Building Bazley's bound for ¹Σ⁺, ³Σ⁺ and ³Π in LiH₃⁴⁺ (line with spacings R, 2R/3 and R, R = 1.5 bohr)

Two electrons move in the continuum around fixed nuclei: H(1), Li, H(2) and H(3) lie on a line in that order, with spacings R, 2R/3 and R, where R = 1.5. In atomic units Ĥ = h₁ + h₂ + 1/r₁₂, with h = −∇²/2 − 1/r_H(1) − 3/r_Li − 1/r_H(2) − 1/r_H(3). Energies omit the nuclear repulsion, 3/1 + 1/1.5 + 3/1.5 + 1/2.5 + 3/2.5 + 1/4 ≈ 7.517. The point group is C∞v, of whose rotations about the z axis only multiples of 45° are used to sort the states. In each of the sectors ¹Σ⁺ (totally symmetric), ³Σ⁺ and ³Π (transforming like x), the levels are E₀ ≤ E₁ ≤ …, with each multiplet counted once. Which configurations carry the lower bound on E₀?

Bounds are rounded outwards (lower ones down, upper ones up). Gaps and percentages come from the printed numbers.

The states of h below −0.85 are counted by the eigenvalues above 1 of its Birman–Schwinger kernel. Expanding that in 2024 Sturmians, with a bound on the rest, shows that eigenvalue number 31 is at most 0.976, so there are only 30: 10×σ + 6×π + 3×δ + φ. Gaussian orbitals |i⟩ approximate those, and 6×σ + 3×π + δ more, marked °, allow for correlation. Bounds on their residuals prove h ≥ Σ eᵢ|i⟩⟨i| − 0.85(1 − P), where P projects on all 44. These are the main ones used below, with their radius about the centre of charge, their mean inverse distance from each kind of centre (which shows where they sit) and their e:

orbital | √⟨r²⟩ | ⟨1/r_H(1)⟩ | ⟨1/r_Li⟩ | ⟨1/r_H(2)⟩ | ⟨1/r_H(3)⟩ | e
1σ | 0.646 | 0.65 | 2.99 | 1.05 | 0.41 | −6.583
2σ | 1.31 | 0.57 | 0.95 | 1.41 | 0.64 | −3.446
3σ | 1.86 | 1.08 | 0.89 | 0.57 | 0.41 | −2.851
1π | 1.45 | 0.53 | 0.91 | 0.74 | 0.40 | −2.705
4σ | 2.2 | 0.33 | 0.63 | 0.68 | 1.09 | −2.151
5σ | 2.2 | 0.67 | 0.58 | 0.70 | 0.40 | −1.909
2π | 2.3 | 0.47 | 0.53 | 0.56 | 0.46 | −1.773
1δ | 2.4 | 0.39 | 0.50 | 0.47 | 0.34 | −1.554
3π | 3.0 | 0.39 | 0.49 | 0.43 | 0.32 | −1.465
6σ | 3.4 | 0.52 | 0.50 | 0.35 | 0.26 | −1.435
6π | 5.1 | 0.25 | 0.30 | 0.27 | 0.21 | −0.894
10σ | 5.3 | 0.33 | 0.32 | 0.25 | 0.21 | −0.881
7π° | 2.5 | 0.69 | 0.70 | 0.55 | 0.36 | −0.471
15σ° | 2.5 | 0.62 | 1.74 | 0.86 | 0.48 | −0.019
9π° | 2.1 | 0.57 | 1.52 | 0.78 | 0.38 | 0.018
16σ° | 1.3 | 0.74 | 2.49 | 1.37 | 0.57 | 2.084

Without repulsion a configuration has its bare energy, the sum of its e. A state with an electron outside P is only known to lie above −6.583 − 0.85 = −7.433, a ceiling on every bound from these orbitals. Bazley's projection restores part of the repulsion: by Cauchy–Schwarz, 1/r₁₂ is at least the operator that is (Q r₁₂ Q)⁻¹ on a set Q of configurations and 0 elsewhere, so that replacement lowers every level. A bound is set either by an eigenvalue of the matrix inside Q or by something left outside. Q starts from the lowest configuration. Each later step adds the lowest one outside if that holds the bound down, and otherwise the one that gains most at that step. The first few give a certificate: with their bare energies D on a diagonal and a rounded matrix M ≥ Q r₁₂ Q, completing squares in D + M⁻¹ − x leaves as many negative ones as there are eigenvalues below x. That is done with the exact M⁻¹ and shown rounded, without terms under 0.0005, and rounding M and x can leave it a little below the table's row for the same configurations. The conclusions use each table's last row, and not these short certificates.

¹Σ⁺ has 16·17/2 (σ⊗σ) + 9·10/2 (π⊗π) + 4·5/2 (δ⊗δ) + 1·2/2 (φ⊗φ) = 192 configurations. From above, 256 correlated Gaussians give −11.4397, which leaves 1.7263 to recover from bare (1σ)².

added to Q | its bare energy | bound set by | E₀ ≥ | recovered
(1σ)² | −6.583 − 6.583 = −13.166 | Q's matrix | −11.793 | 79.5%
1σ 3σ | −6.583 − 2.851 = −9.434 | Q's matrix | −11.754 | 81.8%
1σ 15σ° | −6.583 − 0.019 = −6.602 | Q's matrix | −11.742 | 82.5%
1σ 6σ | −6.583 − 1.435 = −8.018 | Q's matrix | −11.728 | 83.3%
1σ 10σ | −6.583 − 0.881 = −7.464 | Q's matrix | −11.713 | 84.2%
1σ 16σ° | −6.583 + 2.084 = −4.499 | Q's matrix | −11.698 | 85.0%
1σ 4σ | −6.583 − 2.151 = −8.734 | Q's matrix | −11.686 | 85.7%
all 192 |  | Q's matrix | −11.566 | 92.7%

For the first three, with x = −11.744:

rows of M | rows of M⁻¹, to four decimals | diagonal of D + M⁻¹ − x
0.729  −0.206  −0.092 | 1.4361  0.1858  0.0937 | 0.0141
−0.206  1.685  −0.184 | 0.1858  0.6243  0.0744 | 2.9343
−0.092  −0.184  1.774 | 0.0937  0.0744  0.5763 | 5.7183

The quadratic form is about 5.718(v₃ + 0.016v₁ + 0.013v₂)² + 2.933(v₂ + 0.063v₁)² + 0.0009v₁². Outside Q nothing is below 1σ 2σ at −10.029, so E₀ ≥ −11.744, against the table's −11.742.

³Σ⁺ has 16·15/2 (σ⊗σ) + 9·8/2 (π⊗π) + 4·3/2 (δ⊗δ) = 162 configurations. From above, 256 correlated Gaussians give −9.2753, which leaves 0.7537 to recover from bare 1σ 2σ.

added to Q | its bare energy | bound set by | E₀ ≥ | recovered
1σ 2σ | −6.583 − 3.446 = −10.029 | 1σ 3σ | −9.434 | 78.9%
1σ 3σ | −6.583 − 2.851 = −9.434 | Q's matrix | −9.356 | 89.3%
1σ 4σ | −6.583 − 2.151 = −8.734 | Q's matrix | −9.343 | 91.0%
2σ 3σ | −3.446 − 2.851 = −6.297 | Q's matrix | −9.334 | 92.2%
1σ 5σ | −6.583 − 1.909 = −8.492 | Q's matrix | −9.327 | 93.1%
2σ 15σ° | −3.446 − 0.019 = −3.465 | Q's matrix | −9.325 | 93.4%
2σ 6σ | −3.446 − 1.435 = −4.881 | Q's matrix | −9.322 | 93.8%
all 162 |  | Q's matrix | −9.287 | 98.4%

For the first three, with x = −9.344:

rows of M | rows of M⁻¹, to four decimals | diagonal of D + M⁻¹ − x
1.486  −0.070  −0.334 | 0.6957  0.0185  0.0975 | 0.0107
−0.070  1.729  0.172 | 0.0185  0.5831  −0.0400 | 0.4931
−0.334  0.172  2.351 | 0.0975  −0.0400  0.4421 | 1.0521

The quadratic form is about 1.052(v₃ + 0.093v₁ − 0.038v₂)² + 0.492(v₂ + 0.045v₁)² + 0.0007v₁². Outside Q nothing is below 1σ 5σ at −8.492, so E₀ ≥ −9.344, against the table's −9.343.

³Π has 16·9 (σ⊗π) + 9·4 (π⊗δ) + 4·1 (δ⊗φ) = 184 configurations. From above, 256 correlated Gaussians give −8.5359, which leaves 0.7521 to recover from bare 1σ 1π.

added to Q | its bare energy | bound set by | E₀ ≥ | recovered
1σ 1π | −6.583 − 2.705 = −9.288 | Q's matrix | −8.617 | 89.2%
1σ 3π | −6.583 − 1.465 = −8.048 | Q's matrix | −8.600 | 91.5%
1σ 9π° | −6.583 + 0.018 = −6.565 | Q's matrix | −8.594 | 92.3%
1σ 6π | −6.583 − 0.894 = −7.477 | Q's matrix | −8.586 | 93.3%
3σ 1π | −2.851 − 2.705 = −5.556 | Q's matrix | −8.582 | 93.9%
1π 1δ | −2.705 − 1.554 = −4.259 | Q's matrix | −8.580 | 94.1%
1σ 7π° | −6.583 − 0.471 = −7.054 | Q's matrix | −8.579 | 94.3%
all 184 |  | Q's matrix | −8.548 | 98.4%

For the first three, with x = −8.595:

rows of M | rows of M⁻¹, to four decimals | diagonal of D + M⁻¹ − x
1.489  −0.407  −0.130 | 0.7097  0.1127  0.0840 | 0.0167
−0.407  2.841  −0.373 | 0.1127  0.3810  0.0981 | 0.9280
−0.130  −0.373  1.598 | 0.0840  0.0981  0.6555 | 2.6855

The quadratic form is about 2.686(v₃ + 0.031v₁ + 0.037v₂)² + 0.924(v₂ + 0.119v₁)² + 0.0011v₁². Outside Q nothing is below 1σ 2π at −8.356, so E₀ ≥ −8.595, against the table's −8.594.

Taking out of the full Q every configuration with an orbital of one symmetry lowers the bounds by:

orbitals | ¹Σ⁺ | ³Σ⁺ | ³Π
σ | 1.600 (to bare (1σ)²) | 0.742 (to bare 1σ 2σ) | 0.740 (to bare 1σ 1π)
π | 0.042 | 0.007 | 0.740 (to bare 1σ 1π)
δ | 0.001 | under 0.001 | 0.008
φ | under 0.001 | unused | 0.001

The full bounds took 54 s. In the vector that attains each (uncertified), the slack comes from the projected repulsion and from replacing h by e. Those two parts reach from the unrounded bound up to that vector's own true energy, and so need not add up to the gap to the Gaussians' upper bound. That gap is also given relative to the ionization energy (the ion's ground energy, from a separate trial function, less this level's upper bound: −6.580 + 11.439 = 4.859 for ¹Σ⁺, −6.580 + 9.275 = 2.695 for ³Σ⁺, −6.580 + 8.535 = 1.955 for ³Π).

sector | leading weights | true − projected repulsion | ⟨h₁ + h₂⟩ − bare | gap
¹Σ⁺ | (1σ)² 0.981, 1σ 3σ 0.0093, 1σ 2σ 0.0030 | 1.6450 − 1.5145 = 0.1305 | 0.0110 | 0.1263 (2.6%)
³Σ⁺ | 1σ 2σ 0.972, 1σ 4σ 0.015, 1σ 5σ 0.0051 | 0.7078 − 0.7011 = 0.0067 | 0.0063 | 0.0117 (0.43%)
³Π | 1σ 1π 0.968, 1σ 3π 0.023, 1σ 2π 0.0028 | 0.7014 − 0.6938 = 0.0076 | 0.0071 | 0.0121 (0.62%)